Bose–Hubbard model on the nbo net at fixed chemical potential: moment bootstrap

Each site of the infinite nbo net (the face and edge centres of a cubic lattice, with square-planar bonds) holds any number of bosons, n = b†b. A site has 4 neighbours.
H = −Σ_⟨ij⟩ (b_i†b_j + h.c.) + 6 Σ n_i(n_i − 1) − 2 Σ n_i.
Bound e, the lowest energy per site over all particle numbers.

Bounds and proved ranges are rounded outwards (lower ends down, upper ends up). Gaps come from the rounded bounds.

For a first lower bound, dropping (b_i − b_j)†(b_i − b_j) ≥ 0 from every bond leaves 6n(n − 1) − 6n on each site. For n = 0, 1, 2, … this convex function starts 0, −6, 0, 18, so e ≥ −6.

Trial states give the upper bounds −2.936 from a mean-field product with ⟨n⟩ = 0.85 and |⟨b⟩| = 0.75; −2.980 from a product of clusters of 4 sites.

The bootstrap works with the moments of a large periodic lattice's ground state, which stays a ground state when averaged over the space group, complex conjugation and the global phase. Let 1 be a neighbour of site 0, and average over the choices. Then
e = −2⟨n⟩ + 6⟨b†²b²⟩ − 4⟨b₀†b₁⟩.
Minimizing this under constraints that the ground state obeys gives a lower bound. For any operators O, the matrix ⟨O†O′⟩ is positive (positivity), and ⟨[H, O]⟩ = 0 (stationarity). As no O can lower the energy, the matrix G(O, O′) = ½⟨O†[H, O′] + O′†[H, O]⟩ is positive too (stability). For example,
G(b, b) = 2⟨n⟩ − 12⟨b†²b²⟩ + 4⟨b₀†b₁⟩
G(b†, b†) = −2 + 22⟨n⟩ + 12⟨b†²b²⟩ − 4⟨b₀†b₁⟩
G(n, n) = 4⟨b₀†b₁⟩
G(b², b²) = −8⟨b†²b²⟩ − 24⟨b†³b³⟩ + 8⟨b₀†²b₀b₁⟩
G(b†b², b†b²) = −10⟨b†²b²⟩ − 34⟨b†³b³⟩ − 12⟨b†⁴b⁴⟩ + 8⟨b₀†²b₀b₁⟩ + 4⟨b₀†³b₀²b₁⟩
G(b†², b†²) = 16 + 176⟨n⟩ + 152⟨b†²b²⟩ + 24⟨b†³b³⟩ − 16⟨b₀†b₁⟩ − 8⟨b₀†²b₀b₁⟩
G(b, b†b²) = −10⟨b†²b²⟩ − 12⟨b†³b³⟩ + 4⟨b₀†²b₀b₁⟩

The first rung is positivity for the operators 1, b₀², b₀³, and b, b† and n on site 0 and its 4 neighbours. Later rungs add stationarity and stability, which grow with the moments in use, and these groups of operators with their adjoints (not counting any that the first rung has):
hops (8 operators): b_i†b_j, n_j on bonds at site 0
far (24 operators): b within two steps
two-step (36 operators): b_i†b_k for two-step paths that contain site 0
cubics (42 operators): b_i, n_i b_i, n_i b_j, b_i†b_j² on the hops' bonds
pairs (17 operators): b_i², b_i b_j there
quartics (25 operators): b_i†²b_i², b_i†²b_i b_j, n_i n_j there
integers: ⟨O†(n₀ − m)(n₀ − m − 1)O′⟩ is positive, for m = 0…3 and O of degree 2 or less
Each dual certificate is checked in interval arithmetic. Its residual is controlled by a priori bounds ⟨b†ᵏbᵏ⟩ ≤ 1.5, 0.75, 0.44, 0.31, … for k = 1, 2, …, which follow from G(bᵏ, bᵏ) ≥ 0.

Each row keeps the earlier constraints. Where there was a choice, the first column shows the gap that each candidate would leave, and the best was taken. Gaps to −2.980 are relative to the size of the best trial state's hopping energy, which is 2.28.
gap if added | added | moments | largest matrix | e ≥ | gap | seconds (other candidates excluded)
– | first rung | 9 | 6 | −6.001 | 133% | 0.03
– | stationarity and stability | 15 | 6 | −6.001 | 133% | 0.03
hops 34%, far 133%, two-step 79%, cubics 29%, pairs 132%, quartics 128%, integers 132% | cubics | 57 | 26 | −3.636 | 29% | 0.06
hops 23%, far 26%, two-step 25%, pairs 26%, quartics 24%, integers 23% | integers | 87 | 26 | −3.501 | 23% | 0.1
hops 20%, far 18%, two-step 20%, pairs 23%, quartics 21% | far | 137 | 38 | −3.386 | 18% | 0.2
hops 17%, two-step 17%, pairs 16%, quartics 16% | quartics | 166 | 38 | −3.348 | 16% | 0.2
hops 13%, two-step 14%, pairs 15% | hops | 453 | 39 | −3.286 | 13% | 0.8
two-step 11%, pairs 13% | two-step | 499 | 75 | −3.228 | 11% | 2
– | pairs | 499 | 75 | −3.227 | 11% | 2
The last rung has 55 stationarity equations. Its gap is 23% without stability, 16%* without quartics, 14% without cubics, 13% without two-step, 13% without hops, 13% without far and still 11% without any one of stationarity, integers or pairs. An asterisk means that the solver stalled short of the optimum, and the entry is the best that was certified with those constraints or some of them.

Some optimal moments of the first and last rungs follow. They are uncertified, and quantities at an optimum use their unrounded values. Extremizing a moment on the last rung, with the energy held below the best trial state's, proves a range for it. A dash marks a first-rung moment that isn't in e.
moment | first rung | last rung | proved range
⟨n⟩ | 1.00 | 0.89 | 0.76 to 1.01
⟨b†²b²⟩ | 0.00 | 0.17 | 0.08 to 0.23
⟨b₀†b₁⟩ | 1.00 | 0.61 | 0.43 to 0.66
⟨n₀n₁⟩ | – | 0.75 | 0.50 to 0.99
⟨b†³b³⟩ | – | 0.010 | 0.0009 to 0.019
At the last optimum, G(b, b†b²)² ≤ G(b, b) G(b†b², b†b²) reads 0.592² ≤ 2.23 × 0.501. The bounds leave open whether the density is exactly 1. Maximizing e under the same constraints, with no trial state, gives e ≤ −2.023. In all, −3.227 ≤ e ≤ −2.980. Fitted to the last rung's moments, the operator A ≈ b₀ + 2.42n₀b₀ − 0.44 Σ_j b_j + 0.0081n₀ Σ_j b_j − 0.19 Σ_j n_j b_j has ⟨A†A⟩ = 0.0053 before rounding, against 0.89 for its first term alone, so its square is a nearly tight constraint.

With stationarity, stability, cubics, integers and far added, at other chemical potentials:
coefficient of Σ n | e ≥ | trial state's e | ⟨n⟩
1 | −1.07 | −0.85 | 0.41 to 0.74
−5 | −6.55 | −5.90 | 0.95 to 1.28
−8 | −10.37 | −9.52 | 1.12 to 1.60